Order of two Bloch levels at M in a hexagonal lattice with space group P321

A particle in the infinite continuum has H = −∇² + V, with

V = −0.2 C₁ − 0.05 C₂ + 0.05 C₃
C₁ = cos z
C₂ = cos(x − z) + cos(y + z) + cos(x − y + z)
C₃ = sin(2x − y) − sin(x − 2y) − sin(x + y)

The coordinates are the phases bᵢ·r of the cell's reciprocal basis, so ∇² = ∂x² + ∂x∂y + ∂y² + 1.5∂z², with energies in units of ħ²b₁²/2m. Reciprocal vectors G = (h, j, l) have integer entries, and |G|² = h² + hj + j² + 1.5l².

At Bloch vector k = (1/2, 0, 0), sector A is even under (x, y, z) → (−x, −x + y, −z). Sector B is odd under (−x, −x + y, −z). Bound their lowest levels, E_A and E_B, and Δ = E_B − E_A.

Bounds are rounded outwards (lower ones down, upper ones up), and each term in a sum's upper bound is rounded up. Percentages and bounds on Δ come from the printed numbers.

Term by term V ≥ −(0.2×1 + 0.05×3 + 0.05×3) = −0.5, and subdividing the cell proves V ≥ v = −0.351.

Sector A has symmetrized waves of kinetic energy 0.25, 0.75, 0.75, …, of which nine are needed.

function | kinetic energy t | mean square
f₁ = cos(x/2) | 0.25 | 1/2
f₂ = sin(3x/2 − y) − sin(x/2 + y) | 1.75 | 1
f₃ = cos(x/2 + z) | 1.75 | 1/2
f₄ = cos(x/2 − z) | 1.75 | 1/2
f₅ = cos(x/2 − y) cos z | 2.25 | 1/4
f₆ = cos(3x/2 − y + z) + cos(x/2 + y + z) | 3.25 | 1
f₇ = sin(3x/2 − 2y) + sin(x/2 − 2y) | 3.25 | 1
f₈ = cos(3x/2 − z) | 3.75 | 1/2
f₉ = sin(5x/2 − y) − sin(3x/2 + y) | 4.75 | 1

C₁f₁ = (1/2) f₃ + (1/2) f₄
C₂f₁ = (1/2) f₄ + f₅ + (1/2) f₆ + (1/2) f₈
C₃f₁ = (1/2) f₂ − (1/2) f₇ + (1/2) f₉
Vf₁ = 0.025 f₂ − 0.1 f₃ − 0.125 f₄ − 0.05 f₅ − 0.025 f₆ − 0.025 f₇ − 0.025 f₈ + 0.025 f₉

So f₁ has energy θ = 0.25, and squared couplings (after normalization) w₂ = 0.025²×2 = 0.00125, w₃ = 0.1² = 0.01, w₄ = 0.125² = 0.015625, w₅ = 0.05²/2 = 0.00125, w₆ = 0.025²×2 = 0.00125, w₇ = 0.025²×2 = 0.00125, w₈ = 0.025² = 0.000625 and w₉ = 0.025²×2 = 0.00125. W = V − v is nonnegative with mean 0.351 in f₁, so Cauchy–Schwarz gives W ≥ |Wf₁⟩⟨Wf₁|/⟨f₁, Wf₁⟩ (Aronszajn). This rank-one term lifts the lowest level of −∇² + v from −0.101 to at least E, for any E between that and the next level, 0.399, at which Σ w/(t + v − E) ≤ 0.351²/(E + 0.101) − 0.351. At E = 0.226 the left side is 0.026875/1.173 + 0.00125/1.673 + 0.0025/2.673 + 0.000625/3.173 + 0.00125/4.173 ≤ 0.0230 + 0.0008 + 0.0010 + 0.0002 + 0.0003 = 0.0253 and the right is at least 0.0257, so E_A ≥ 0.226. V averages 0 in f₄, so f₁ + u f₄ has energy (0.25 − 0.25 u + 1.75 u²)/(1 + u²), and u = 0.083 gives E_A ≤ 0.240.

Sector B starts at t = 0.25, 1.75, 1.75, …, of which nine are needed.

function | t | mean square
g₁ = sin(x/2) | 0.25 | 1/2
g₂ = cos(3x/2 − y) − cos(x/2 + y) | 1.75 | 1
g₃ = sin(x/2 + z) | 1.75 | 1/2
g₄ = sin(x/2 − z) | 1.75 | 1/2
g₅ = cos(x/2 − y) sin z | 2.25 | 1/4
g₆ = sin(3x/2 − y + z) + sin(x/2 + y + z) | 3.25 | 1
g₇ = cos(3x/2 − 2y) − cos(x/2 − 2y) | 3.25 | 1
g₈ = sin(3x/2 − z) | 3.75 | 1/2
g₉ = cos(5x/2 − y) − cos(3x/2 + y) | 4.75 | 1

C₁g₁ = (1/2) g₃ + (1/2) g₄
C₂g₁ = −(1/2) g₄ − g₅ + (1/2) g₆ + (1/2) g₈
C₃g₁ = (1/2) g₂ + (1/2) g₇ − (1/2) g₉
Vg₁ = 0.025 g₂ − 0.1 g₃ − 0.075 g₄ + 0.05 g₅ − 0.025 g₆ + 0.025 g₇ − 0.025 g₈ − 0.025 g₉

Here θ = 0.25, and w₂ = 0.025²×2 = 0.00125, w₃ = 0.1² = 0.01, w₄ = 0.075² = 0.005625, w₅ = 0.05²/2 = 0.00125, w₆ = 0.025²×2 = 0.00125, w₇ = 0.025²×2 = 0.00125, w₈ = 0.025² = 0.000625 and w₉ = 0.025²×2 = 0.00125. Now W has mean 0.351, and E = 0.233 lies between −0.101 and 1.399. The sum is 0.016875/1.166 + 0.00125/1.666 + 0.0025/2.666 + 0.000625/3.166 + 0.00125/4.166 ≤ 0.0145 + 0.0008 + 0.0010 + 0.0002 + 0.0004 = 0.0169, against 0.351²/0.334 − 0.351 ≥ 0.0178, so E_B ≥ 0.233. V averages 0 in g₃, so g₁ + u g₃ has energy (0.25 − 0.2 u + 1.75 u²)/(1 + u²), and u = 0.066 gives E_B ≤ 0.244.

So far −0.007 ≤ Δ ≤ 0.018, which leaves the order open. Now let P project on a sector's n functions of least kinetic energy, listed above or not. Ritz's upper bound ignores the rest. Schur's lower bound keeps the couplings to them, but lowers V to −0.351 among them. Aronszajn's lowers W = V + 0.351 ≥ 0 to WP(PWP)⁻¹PW, and also bounds the second level, which Temple's inequality needs.

sector | n | Ritz (upper) | Schur | Aronszajn | Temple | (upper − best lower)/splitting | time
A | 1 | 0.250 | 0.224 | 0.226 | 0.031 | 363% | 5 ms
A | 3 | 0.250 | 0.224 | 0.226 | 0.178 | 363% | 5 ms
A | 7 | 0.2323 | 0.2299 | 0.2300 | 0.2198 | 35% | 5 ms
A | 16 | 0.23078 | 0.23023 | 0.23024 | 0.22638 | 8.2% | 7 ms
A | 41 | 0.2302831 | 0.2302798 | 0.2302798 | 0.2302326 | 0.050% | 10 ms
A | 92 | 0.23028002 | 0.23028000 | 0.23028000 | 0.23027970 | 0.00030% | 22 ms
B | 1 | 0.250 | 0.233 | 0.234 | 0.230 | 242% | 4 ms
B | 5 | 0.2389 | 0.2366 | 0.2366 | 0.2348 | 35% | 5 ms
B | 14 | 0.23737 | 0.23685 | 0.23685 | 0.23601 | 7.9% | 5 ms
B | 31 | 0.2369019 | 0.2368972 | 0.2368973 | 0.2368802 | 0.070% | 8 ms
B | 71 | 0.23689755 | 0.23689749 | 0.23689749 | 0.23689716 | 0.00091% | 16 ms

Hence 0.00661747 ≤ Δ ≤ 0.00661755, and A is lower. Among all the levels at this k (uncertified), E_A is band 1 and E_B is band 2.

First-order perturbation theory gives Δ = 0, missing the splitting. Second order gives 0.25 − 0.026875/1.5 − 0.00125/2 − 0.0025/3 − 0.000625/3.5 − 0.00125/4.5 ≈ 0.2301687 for A, which is provably too low, by about 1.7% of |Δ|. For B it gives 0.25 − 0.016875/1.5 − 0.00125/2 − 0.0025/3 − 0.000625/3.5 − 0.00125/4.5 ≈ 0.2368353, which is provably too low, by about 0.94% of |Δ|.

Against E_B ≈ 0.2368975, at n = 14 the Ritz value, 0.2373695, is 0.0004720 too high and the Schur bound, 0.2368548, is 0.0000427 too low. The omitted part of the state has mean kinetic energy 4.3 and mean potential −0.02 (uncertified), where the bound assumes −0.351. Giving every omitted function the least of their kinetic energies, 3.75, makes the Schur bound 0.2367466, which multiplies its error by 3.5. Using the floor −0.5 instead makes the Schur bound 0.2368334, which multiplies its error by 1.5.